The ground-state spin of spins 1 on an octagonal antiprism

All 16 sites have spin s = 1. H = Σ J Sᵢ·Sⱼ over 32 bonds:
J = 2 on 1–9, 1–10, 2–10, 2–11, 3–11, 3–12, 4–12, 4–13, 5–13, 5–14, 6–14, 6–15, 7–15, 7–16, 8–9, 8–16
J = 1 on 1–2, 1–8, 2–3, 3–4, 4–5, 5–6, 6–7, 7–8, 9–10, 9–16, 10–11, 11–12, 12–13, 13–14, 14–15, 15–16
Without diagonalizing, which total spin from 0 to 16 has the least energy E(S)? M is the total Sᶻ.

Bounds are rounded outwards (lower ones down, upper ones up). Differences and the percentage come from the printed bounds.

Lieb–Mattis fails on the loop 1–2–10–1, with its 3 antiferromagnetic bonds. A best collinear state turns 2…7, 9 down and frustrates 14 bonds, for an energy −48 + 2×16 = −16 and |M| = 2. Others tie with it at |M| = 0 and 4. A matrix-product state certifies E(0) ≤ −36.519. Any sector with a lower bound above that is out.

Split H − 3M into solvable pieces and their symmetry images, whose minima add up to a lower bound. S(A) sums the spins on the sites A. M′ is a piece's own M:
  0.5 S(1,2,10)² − M′ is least at spin 0: 0.5×0 − 1×0 = 0 [16 images]
Bonds in several pieces get their full J: 2×1 = 2 on 1–9 (and bonds equivalent by symmetry). The pieces' fields total 3×1 = 3 on every site. Subtract the squares' s(s+1) terms, 48. The sum is −48, so at M = S, E(S) ≥ −48 + 3S. That reaches −36.519 at S ≈ 3.83, and excludes S ≥ 4.

A moment bound minimizes ⟨H⟩ requiring only ⟨O†O⟩ ≥ 0 for spin polynomials O of a given degree (at degree 3, scalars and vectors on connected sites), and that S² acts as S(S+1) in the moments used. Optimality adds two facts about a sector's lowest state: ⟨[H, Sᵢ·Sⱼ×Sₖ]⟩ = 0, and ⟨[O, [H, O]]⟩ ≥ 0 for O = Σ c Sᵢ·Sⱼ. Certified bounds on E(S) (costs are for S = 0), with a dash where one wasn't run:
S | multiplets | degree 1 (8 moments, <0.1 s) ≥ | degree 2 (284, 0.4 s) ≥ | + optimality (284, 0.6 s) ≥ | + degree 3 (1324, 3 s) ≥ | trial ≤
0 | 227,475 | −47.120 | −37.271 | −37.136 | −36.625 | −36.519
1 | 625,992 | −46.561 | −36.721 | −36.561 | −35.968 | −35.113
2 | 877,320 | −45.442 | −35.527 | – | – | –
3 | 945,504 | −43.765 | −33.546 | – | – | –
4 | 854,880 | −41.529 | −30.847 | – | – | –
The spins not listed are already excluded.

Degree 1 removes none; degree 2 removes S = 2 and 3; optimality removes none; degree 3 removes S = 1. E(0) is enclosed to 0.106 (0.29% of 36.519). So the ground state has S = 0. The lowest level of another spin lies between −35.968 + 36.519 = 0.551 and −35.113 + 36.625 = 1.512 higher.

Uncertified, symmetrized ⟨Sᵢ·Sⱼ⟩ at S = 0 in the last relaxation (trial state in brackets), for one bond of each symmetry class: 0.05 (0.07) on 1–2, −1.17 (−1.18) on 1–9.